Three charges in a plane: a lower bound from the local energy, built term by term

Particles 1, 2 and 3 move in the xy plane with masses 1, 10 and 0.5 and charges −1, −1 and 4, and their centre of mass is at rest. The distances of 1 and 2 from 3 are a and b, and from each other u. Throughout, ∇² stands for Σ∇ᵢ²/mᵢ and ∇f·∇g for Σ∇ᵢf·∇ᵢg/mᵢ, summed over the moving particles. E is the ground-state energy. In units with ħ = 1, in which the Coulomb energy of unit charges at unit distance is 1,
  H = −∇²/2 + V, with V = −4/a − 4/b + 1/u.
A large variational calculation gives E ≈ −25.176 (computed), and the continuum starts at −320/21. The task is to prove a lower bound without a basis set.

The configurations are |a − b| ≤ u ≤ a + b. The cosines of the triangle's angles at 1, 2 and 3 are c₁ = (a² + u² − b²)/(2au), c₂ = (b² + u² − a²)/(2bu) and c = (a² + b² − u²)/(2ab). The lowest state is unique and has no nodes, so it is a function of a, b and u. With Δ = ∇²,
  |∇a|² = 3, |∇b|² = 21/10, |∇u|² = 11/10, ∇a·∇b = 2c, ∇a·∇u = c₁, ∇b·∇u = c₂/10, Δa = 3/a, Δb = 21/(10b), Δu = 11/(10u).

The local energy of φ = exp(−S) is
  W = Hφ/φ = V + ΔS/2 − |∇S|²/2.
For any state ψ of this form, integration by parts gives ⟨ψ|H − W|ψ⟩ = ∫|∇ψ − ψ∇φ/φ|²/2 ≥ 0, so E ≥ inf W (Barta's inequality). Here S must be finite inside the region. It may have cusps, but no kink across a surface, which would add a delta function to W. W is concave in the coefficients of S, so optimizing them is a convex problem with one constraint for each configuration, and only a few constraints are active. Adding a multiple of f to S changes W at the rate Δf/2 − ∇S·∇f. It can raise the best bound by at most its coefficient times the sum of these rates, weighted by the active constraints' Lagrange multipliers. Limits are for ε → 0⁺. Where W diverges, the constraint is that its leading coefficient is not negative, and the rates are those of that coefficient. The rates use the printed coefficients. Multipliers and optimized values are only computed. The multipliers add up to 1, apart from those where W diverges, and negligible ones are left out. “Proved” means that W ≥ the bound, with its denominators cleared, was verified rigorously for all configurations by Bernstein subdivision. Proved bounds are rounded down, and the gaps and their percentages come from the bounds and E as printed.

Start with S = αa + βb + γu, for which
  W = (3α − 8)/(2a) + (21β − 80)/(20b) + (11γ + 20)/(20u) − 3α²/2 − 21β²/20 − 11γ²/20 − 2αβc − αγc₁ − βγc₂/10.
With γ = 0, β = 3.81 and α = 2.7, E ≥ −47 is proved, which leaves a gap of 22 to the computed E.
At the optimum, the active constraints are:
  (1) a = 1/ε + 0.2, b = 0.2, u = 1/ε (particle 1 far away, in line on the same side of 3): W → −1.5α² − 2αβ − αγ − 1.05β² + 0.1βγ − 0.55γ² + 5.25β − 20, multiplier 0.5
  (2) a = 0.2, b = 1/ε + 0.2, u = 1/ε (particle 2 far away, in line on the same side of 3): W → −1.5α² − 2αβ + αγ − 1.05β² − 0.1βγ − 0.55γ² + 7.5α − 20, multiplier 0.5
  (3) a = 0.2 + ε, b = ε, u = 0.2 (particle 2 at 3, in line on the same side of 3): εW → 1.05β − 4, multiplier 10
  (4) a = ε, b = 0.2 + ε, u = 0.2 (particle 1 at 3, in line on the same side of 3): εW → 3α/2 − 4, multiplier 7.9
Constraint (1) lies on a = 1/ε + ℓ, b = ℓ, u = 1/ε for some ℓ, where
  W → (21β − 80)/(20ℓ) − 3(α + 2β/3 + γ/3)²/2 − 23(β − γ)²/60.

Each new term comes from a scan of simple ones, with constants sized from the variational wave function. Every candidate in turn is added, with all the coefficients roughly optimized, and one is picked by how much of the gap it closes, with a penalty for a long Δf. The other candidates shown are sampled afterwards, favouring those that gain, but leaving out any that beat it or nearly tie. Pairs of the candidates shown are tried too, though some may be skipped. A pair is kept only if it looks clearly better than those tried that include the term picked and have no tiny coefficient. The search also tries dropping a term that it added earlier, or changing any constant in it. These tries are reported only when they are adopted.

Round 1. About 180 candidates are tried for a term δf, including these:
  f = ln(1 + a), Δf = 3/(a(1 + a)) − 3/(1 + a)².
  f = (b − u)²/(0.5 + b + u)³.
  f = b²/(1 + a + b + u), Δf = 42/(5(1 + a + b + u)) − 3b²/(a(1 + a + b + u)²) − 11b²/(10u(1 + a + b + u)²) − b(105 + 80c + 4c₂)/(10(1 + a + b + u)²) + 2b²(31 + 20c + 10c₁ + c₂)/(5(1 + a + b + u)³).
  f = au/(a + u), Δf = (11a⁴ + 9a³u − 20ab²u − 10au³ + 30u⁴)/(10au(a + u)³).
  f = (b − u)²/(0.5 + b + u).
  f = (b − u)²/(2 + b + u)³, Δf = 21(b − u)/(5b(2 + b + u)³) − 11(b − u)/(5u(2 + b + u)³) + 2(16 − c₂)/(5(2 + b + u)³) − 63(b − u)²/(10b(2 + b + u)⁴) − 33(b − u)²/(10u(2 + b + u)⁴) − 12(b − u)/(2 + b + u)⁴ + 12(16 + c₂)(b − u)²/(5(2 + b + u)⁵).
  f = ab/(a + b), Δf = (21a⁴ + 19a³b + 10ab³ − 40abu² + 30b⁴)/(10ab(a + b)³).
The rates are left out, because not all their weighted sums are reliable.
With all the coefficients optimized again:
  f | best δ | bound
  ln(1 + a) | 0.59 | −45.0
  (b − u)²/(0.5 + b + u)³ | no gain (meaning under about 1% of what is left to gain)
  b²/(1 + a + b + u) | −0.70 | −44.7
  au/(a + u) | 0.34 | −44.9
  (b − u)²/(0.5 + b + u) | no gain
  (b − u)²/(2 + b + u)³ | no gain
  ab/(a + b) | 0.17 | −43.9
Keep ab/(a + b), so that S = αa + βb + γu + δab/(a + b).
With δ = 0.17, γ = 0.08, β = 3.64 and α = 2.51, E ≥ −44.1 is proved, which leaves a gap of 19.
At the optimum, the active constraints are:
  (1) a = 1/ε² + 1/ε, b = 1/ε, u = 1/ε² (both far away, in line on the same side of 3): W → −1.5α² − 2αβ − αγ − 2αδ − 1.05β² + 0.1βγ − 2.1βδ − 0.55γ² + 0.1γδ − 1.05δ², multiplier 0.78
  (2) a = 1/ε, b = 1/ε² + 1/ε, u = 1/ε² (both far away, in line on the same side of 3): W → −1.5α² − 2αβ + αγ − 3αδ − 1.05β² − 0.1βγ − 2βδ − 0.55γ² + γδ − 1.5δ², multiplier 0.22
  (3) a = 0.2 + ε, b = ε, u = 0.2 (particle 2 at 3, in line on the same side of 3): εW → 1.05β + 1.05δ − 4, multiplier 9.5
  (4) a = 0.281ε, b = ε, u = 1.281ε (both at 3, in line on opposite sides of 3): the coefficient of 1/ε in W, multiplier 2.8

Round 2. About 180 candidates are tried for a term ηf, including these:
  f = u²/(a + b), Δf = 22/(5(a + b)) − 3u²/(a(a + b)²) − 21u²/(10b(a + b)²) − 2u(10c₁ + c₂)/(5(a + b)²) + u²(51 + 40c)/(5(a + b)³).
  f = a²/(2 + b + u)², Δf = 12/(2 + b + u)² − 21a²/(5b(2 + b + u)³) − 11a²/(5u(2 + b + u)³) − 8a(2c + c₁)/(2 + b + u)³ + 6a²(16 + c₂)/(5(2 + b + u)⁴).
  f = (u − a)/(0.2 + a + u), Δf = −3/(a(0.2 + a + u)) + 11/(10u(0.2 + a + u)) − 3(u − a)/(a(0.2 + a + u)²) − 11(u − a)/(10u(0.2 + a + u)²) + 19/(5(0.2 + a + u)²) + (41 + 20c₁)(u − a)/(5(0.2 + a + u)³).
  f = ln(0.2 + a + u), Δf = 3/(a(0.2 + a + u)) + 11/(10u(0.2 + a + u)) − (41 + 20c₁)/(10(0.2 + a + u)²).
  f = (b − u)²/(0.2 + b + u)².
Two more from the sample are left out, because their weighted sums of rates are unreliable.
With all the coefficients optimized again:
  f | rates at (1), (2), (3), (4) | weighted sum | best η | bound
  u²/(a + b) | 23.8, 32.7, −1.05, −5.53 | 0.30 | no gain
  a²/(2 + b + u)² | 0, 0, −0.0079, 0 | −0.075 | no gain
  (u − a)/(0.2 + a + u) | 0, 0, 0, −25 | −70 | −0.55 | −39.0
  ln(0.2 + a + u) | 0, 0, 0, 29 | 81 | 0.31 | −38.7
  (b − u)²/(0.2 + b + u)² | 0, 0, −3.9, 0 | −37 | no gain
Keep ln(0.2 + a + u), so that S = αa + βb + γu + δab/(a + b) + η ln(0.2 + a + u).
With η = 0.3, δ = 1.2, γ = 0.9, β = 3.3 and α = 1.47, E ≥ −39.1 is proved, which leaves a gap of 14.
At the optimum, the active constraints are:
  (1) a = 0.241, b = 0.063, u = 0.178 (in line on the same side of 3): multiplier 0.49
  (2) a = 1/ε² + 1/ε, b = 1/ε, u = 1/ε² (both far away, in line on the same side of 3): W → −1.5α² − 2αβ − αγ − 2αδ − 1.05β² + 0.1βγ − 2.1βδ − 0.55γ² + 0.1γδ − 1.05δ², multiplier 0.3
  (3) a = 0.1, b = 0.9, u = 0.8 (in line on the same side of 3): multiplier 0.15
  (4) a = 0.027, b = 0.019, u = 0.046 (in line on opposite sides of 3): multiplier 0.06
  (5) a = ε, b = 1/ε + ε, u = 1/ε (particle 1 at 3, particle 2 far away, in line on the same side of 3): εW → 3α/2 + 3δ/2 − 4, multiplier 3.5

Round 3. About 170 candidates are tried for a term ζf, including these:
  f = (b − u)³/(0.1 + a)², Δf = 63(b − u)²/(10b(0.1 + a)²) − 33(b − u)²/(10u(0.1 + a)²) + 6(16 − c₂)(b − u)/(5(0.1 + a)²) − 6(b − u)³/(a(0.1 + a)³) + 12(b − u)²(c₁ − 2c)/(0.1 + a)³ + 18(b − u)³/(0.1 + a)⁴.
  f = ln(0.1 + u), Δf = 11/(u(1 + 10u)²).
  f = u²/(0.2 + a + b), Δf = 22/(5(0.2 + a + b)) − 3u²/(a(0.2 + a + b)²) − 21u²/(10b(0.2 + a + b)²) − 2u(10c₁ + c₂)/(5(0.2 + a + b)²) + u²(51 + 40c)/(5(0.2 + a + b)³).
  f = (a − b)²/(0.3 + u), Δf = 6(a − b)/(a(0.3 + u)) − 21(a − b)/(5b(0.3 + u)) + (51 − 40c)/(5(0.3 + u)) − 11(a − b)²/(10u(0.3 + u)²) + 2(a − b)(c₂ − 10c₁)/(5(0.3 + u)²) + 11(a − b)²/(5(0.3 + u)³).
  f = ln(0.5 + u²), Δf = 44/(5(1 + 2u²)²).
  f = (a − b)/(0.3 + u), Δf = 3/(a(0.3 + u)) − 21/(10b(0.3 + u)) − 11(a − b)/(10u(0.3 + u)²) + (c₂ − 10c₁)/(5(0.3 + u)²) + 11(a − b)/(5(0.3 + u)³).
With all the coefficients optimized again:
  f | rates at (1), (2), (3), (4), (5) | weighted sum | best ζ | bound
  (b − u)³/(0.1 + a)² | −12, −59, −4.6, −2.1, 0 | −24 | −0.21 | −36.8
  ln(0.1 + u) | −7.2, 0, 1.3, 19, 0 | −2.2 | −0.32 | −38.1
  u²/(0.2 + a + b) | 3.8, 23, 12, 1.7, −1.5 | 5.4 | 0.20 | −38.1
  (a − b)²/(0.3 + u) | −9.2, −2.0, −19, 26, −3 | −17 | −0.49 | −32.3
  ln(0.5 + u²) | 1.8, 0, 2.4, 3.4, 0 | 1.4 | 0.88 | −37.8
  (a − b)/(0.3 + u) | −31, 0, 13, −8.2, 0 | −14 | −0.32 | −37.2
Keep (a − b)²/(0.3 + u), so that S = αa + βb + γu + δab/(a + b) + η ln(0.2 + a + u) + ζ(a − b)²/(0.3 + u).
With ζ = −0.5, η = 0.23, δ = 0.2, γ = 1.2, β = 3.61 and α = 1.6, E ≥ −32.6 is proved, which leaves a gap of 7.4.
At the optimum, the active constraints are:
  (1) a = 0.081, b = 0.173, u = 0.166 (71° apart as seen from 3): multiplier 0.55
  (2) a = 0.273, b = 0.088, u = 0.185 (in line on the same side of 3): multiplier 0.27
  (3) a = 1/ε² + 1/ε, b = 1/ε, u = 1/ε² (both far away, in line on the same side of 3): multiplier 0.18
  (4) a = ε + ε², b = ε², u = ε (both at 3, in line on the same side of 3): ε²W → 1.05β + 1.05δ − 4, multiplier 3.2

Round 4. About 170 candidates are tried for a term κf, including these:
  f = (a − b)²/(0.2 + a + b)³.
  f = b/(0.2 + a + u), Δf = 21/(10b(0.2 + a + u)) − (20c + c₂)/(5(0.2 + a + u)²) − 3b/(a(0.2 + a + u)²) − 11b/(10u(0.2 + a + u)²) + b(41 + 20c₁)/(5(0.2 + a + u)³).
  f = u²/(0.3 + u), Δf = 22/(5(0.3 + u)) − 11u/(2(0.3 + u)²) + 11u²/(5(0.3 + u)³).
  f = (b − u)²/(0.5 + b + u)².
  f = ln(0.1 + u).
With all the coefficients optimized again:
  f | rates at (1), (2), (3), (4) | weighted sum | best κ | bound
  (a − b)²/(0.2 + a + b)³ | 43, 19, 0, 0 | 29 | 0.013 | −32.0
  b/(0.2 + a + u) | −9.7, −0.19, 0, 5.3 | 12 | 0.052 | −31.9
  u²/(0.3 + u) | 1.4, 0.88, −2.0, 0 | 0.65 | 4.0 | −30.5
  (b − u)²/(0.5 + b + u)² | 4.2, 6.7, 0, 0 | 4.1 | 0.46 | −31.4
  ln(0.1 + u) | −5.0, −6.7, 0, 0 | −4.6 | −0.40 | −30.9
Keep u²/(0.3 + u), so that S = αa + βb + γu + δab/(a + b) + η ln(0.2 + a + u) + ζ(a − b)²/(0.3 + u) + κu²/(0.3 + u).
With κ = 4, ζ = −0.53, η = 0.36, δ = 0.32, γ = −1.8, β = 3.49 and α = 1.29, E ≥ −30.7 is proved, which leaves a gap of 5.5.
At the optimum, the active constraints are:
  (1) a = 0.107, b = 0.189, u = 0.192 (75° apart as seen from 3): multiplier 0.62
  (2) a = 1/ε² + 1/ε, b = 1/ε, u = 1/ε² (both far away, in line on the same side of 3): multiplier 0.31
  (3) a = 0.097, b = 0.025, u = 0.072 (in line on the same side of 3): multiplier 0.07
  (4) a = ε + ε², b = ε², u = ε (both at 3, in line on the same side of 3): ε²W → 1.05β + 1.05δ − 4, multiplier 2.8
  (5) a = ε, b = 1/ε + ε, u = 1/ε (particle 1 at 3, particle 2 far away, in line on the same side of 3): εW → 3α/2 + 3δ/2 − 3ζ − 4, multiplier 0.72
  (6) a = 1/ε, b = 1/ε + ε, u = ε (particles 1 and 2 together, both far away): εW → 0.55γ + 1, multiplier 0.65

Round 5. About 170 candidates are tried for a term νf, including these:
  f = (u − a)/(2 + a + u), Δf = −3/(a(2 + a + u)) + 11/(10u(2 + a + u)) − 3(u − a)/(a(2 + a + u)²) − 11(u − a)/(10u(2 + a + u)²) + 19/(5(2 + a + u)²) + (41 + 20c₁)(u − a)/(5(2 + a + u)³).
  f = abu/(0.3 + a + b + u)².
  f = ln(0.5 + a + b), Δf = 3/(a(0.5 + a + b)) + 21/(10b(0.5 + a + b)) − (51 + 40c)/(10(0.5 + a + b)²).
  f = a²/(0.5 + b + u)², Δf = 12/(0.5 + b + u)² − 21a²/(5b(0.5 + b + u)³) − 11a²/(5u(0.5 + b + u)³) − 8a(2c + c₁)/(0.5 + b + u)³ + 6a²(16 + c₂)/(5(0.5 + b + u)⁴).
  f = (b − u)³/(0.3 + a)², Δf = 63(b − u)²/(10b(0.3 + a)²) − 33(b − u)²/(10u(0.3 + a)²) + 6(16 − c₂)(b − u)/(5(0.3 + a)²) − 6(b − u)³/(a(0.3 + a)³) + 12(b − u)²(c₁ − 2c)/(0.3 + a)³ + 18(b − u)³/(0.3 + a)⁴.
  f = ln(0.2 + (a − b)²), Δf = 6(a − b)/(a(0.2 + (a − b)²)) − 21(a − b)/(5b(0.2 + (a − b)²)) + (51 − 40c)/(5(0.2 + (a − b)²)) + 2(40c − 51)(a − b)²/(5(0.2 + (a − b)²)²).
  f = b/(0.5 + a + u), Δf = 21/(10b(0.5 + a + u)) − (20c + c₂)/(5(0.5 + a + u)²) − 3b/(a(0.5 + a + u)²) − 11b/(10u(0.5 + a + u)²) + b(41 + 20c₁)/(5(0.5 + a + u)³).
With all the coefficients optimized again:
  f | rates at (1), (2), (3), (4), (5), (6) | weighted sum | best ν | bound
  (u − a)/(2 + a + u) | −1.7, 0, 2.5, 0, 0, 0 | −0.88 | −0.51 | −30.2
  abu/(0.3 + a + b + u)² | −0.24, −2.6, 0.84, 0, 0.38, 0.14 | −0.53 | −0.72 | −30.1
  ln(0.5 + a + b) | −2.2, 0, 37, 2.1, 0, 0 | 7.1 | 0.32 | −29.4
  a²/(0.5 + b + u)² | 5.0, 0, 0.98, 0, 0, 0 | 3.2 | 0.22 | −29.9
  (b − u)³/(0.3 + a)² | −0.17, −49, −2.3, 0, 0, −1.7 | −17 | −0.028 | −30.1
  ln(0.2 + (a − b)²) | 12, 0, −15, 0, 0, 0 | 6.4 | no gain
  b/(0.5 + a + u) | −4.2, 0, 40, 2.1, 0, 0 | 6.1 | 0.47 | −28.9
Keep b/(0.5 + a + u), so that S = αa + βb + γu + δab/(a + b) + η ln(0.2 + a + u) + ζ(a − b)²/(0.3 + u) + κu²/(0.3 + u) + νb/(0.5 + a + u).
With ν = 0.5, κ = 4.6, ζ = −0.76, η = 0.23, δ = 0, γ = −1.7, β = 2.81 and α = 1.7, E ≥ −29 is proved, which leaves a gap of 3.8.

In all, S = 1.7a + 2.81b − 1.7u + 0.23 ln(0.2 + a + u) − 0.76(a − b)²/(0.3 + u) + 4.6u²/(0.3 + u) + 0.5b/(0.5 + a + u)
gives E ≥ −29. The gap is 18% of the first one, and 38% of the binding energy. Optimized, all the terms give −28.9, and leaving out one that was added earlier would give:
  without ab/(a + b): −28.9
  without ln(0.2 + a + u): −32.9
  without (a − b)²/(0.3 + u): −36.0
  without u²/(0.3 + u): −32.0